Magnetization steps of spins 1/2 on a ring of 10 with a dangling site on each vertex

All 20 sites have spin s = 1/2. H = Σ J Sᵢ·Sⱼ over 20 bonds:
J = 2 on 1–2, 1–10, 2–3, 3–4, 4–5, 5–6, 6–7, 7–8, 8–9, 9–10
J = 1 on 1–11, 2–12, 3–13, 4–14, 5–15, 6–16, 7–17, 8–18, 9–19, 10–20
Bound the lowest energy E(S) of each total spin. With M the total Sᶻ, which M are provably the ground state's in H − hM?

Bounds on E(S) are rounded outwards (lower ones down, upper ones up), and the largest ε is rounded up. Gaps, steps and percentages come from the printed numbers.

The polarized state has E(10) = 10×0.5 + 10×0.25 = 7.5. A magnon Σ uᵢS⁻ᵢ lowers this by ε if εuᵢ = Σⱼ J sⱼ(uᵢ − uⱼ). Here Σⱼ J sⱼ is 2.5 on {1…10} and 0.5 on {11…20}, which leads to ε(ε − 1)(ε² − 5ε + 2)(ε⁴ − 5ε³ + (13/2)ε² − (5/2)ε + 1/4)²(ε⁴ − 7ε³ + (27/2)ε² − (15/2)ε + 5/4)² = 0. The largest ε is the top root of ε² − 5ε + 2, just under 4.5616. Magnons are bosons whose hard cores and SᶻSᶻ repulsion (J > 0) only raise the energy, so E(10 − k) ≥ 7.5 − 4.5616k, and ε is the saturation field.

For S = 6, split H − M into solvable pieces and their symmetry images, whose minima add up to a lower bound. S(A) sums the spins on the sites A, and a ⊗ b → c gives the sizes of two spins and of their sum. M′ is a piece's own M:
  S₁·S₁₁ − M′ is least at 1/2 ⊗ 1/2 → 0: −0.75 − 1×0 = −0.75; likewise S₂·S₁₂, S₃·S₁₃, S₄·S₁₄, S₅·S₁₅, S₆·S₁₆, S₇·S₁₇, S₈·S₁₈, S₉·S₁₉ and S₁₀·S₂₀
  S₁·S(2,10) is least at 1/2 ⊗ 1 → 1/2: −1 [10 images]
Bonds in several pieces get their full J: 2×1 = 2 on 1–2 (and bonds equivalent by symmetry). The pieces' fields total 1 on every site. The sum is −10×0.75 − 10×1 = −17.5, so at M = S, E(S) ≥ −17.5 + S.

A moment bound minimizes ⟨H⟩ requiring only ⟨O†O⟩ ≥ 0 for spin polynomials O of a given degree (at degree 3, scalars and vectors on connected sites), and that S² acts as S(S+1) in the moments used. From degree 2 it also uses two facts about a sector's lowest state: ⟨[H, Sᵢ·Sⱼ×Sₖ]⟩ = 0, and ⟨[O, [H, O]]⟩ ≥ 0 for O = Σ c Sᵢ·Sⱼ. At S = 6 the sizes are 16 (<0.1 s), 817 (3 s) and 1070 (4 s) moments. Certified bounds on E(S), with the pieces retuned for each S:
S | multiplets | magnons ≥ | pieces ≥ | degree 1 ≥ | degree 2 ≥ | degree 3 ≥ | trial ≤
9 | 19 | 2.938 | 2.500 | −15.762 | 2.938 | 2.938 | 2.939
8 | 170 | −1.624 | −2.500 | −17.599 | −1.482 | −1.406 | −1.386
7 | 950 | −6.185 | −7.500 | −18.984 | −5.437 | −5.205 | −5.159
6 | 3705 | −10.747 | −11.500 | −20.030 | −8.210 | −8.081 | −8.014
5 | 10,659 | −15.308 | −12.500 | −20.824 | −9.835 | −9.722 | −9.642
4 | 23,256 | −19.870 | −12.500 | −21.426 | −10.638 | −10.510 | −10.372
3 | 38,760 | −24.432 | −12.500 | −21.875 | −11.121 | −11.001 | −10.861
2 | 48,450 | −28.993 | −12.500 | −22.194 | −11.439 | −11.337 | −11.214
1 | 41,990 | −33.555 | −12.500 | −22.400 | −11.634 | −11.554 | −11.463
0 | 16,796 | −38.116 | −12.500 | −22.501 | −11.711 | −11.650 | −11.617

Relative to the spectrum's width, about 7.5 + 11.617 = 19.117, the worst gaps to the trial energies are 139% for magnons (at S = 0), 18% for pieces (at S = 6), 97.8% for degree 1 (at S = 9), 1.5% for degree 2 (at S = 7) and 0.73% for degree 3 (at S = 3).

M = S is lowest wherever its trial energy − hS is below the lower bound − hS′ of every other spin S′. That proves these steps below saturation:
  M = 0 between h = 0 and −11.554 + 11.617 = 0.063
  M = 4 between h = −10.372 + 11.001 = 0.629 and −9.722 + 10.372 = 0.65
  M = 5 between h = −9.642 + 10.51 = 0.868 and −8.081 + 9.642 = 1.561
  M = 6 between h = −8.014 + 9.722 = 1.708 and −5.205 + 8.014 = 2.809
  M = 7 between h = −5.159 + 8.081 = 2.922 and −1.406 + 5.159 = 3.753
  M = 8 between h = −1.386 + 5.205 = 3.819 and 2.938 + 1.386 = 4.324
  M = 9 between h = 2.939 + 1.406 = 4.345 and 7.5 − 2.939 = 4.561
The widest of these, at 3/5 of the full M, spans 24% of the saturation field. The table leaves M = 1, 2 and 3 undecided. The graph is bipartite, so Lieb–Mattis gives S = 0 at h = 0 without any numerics.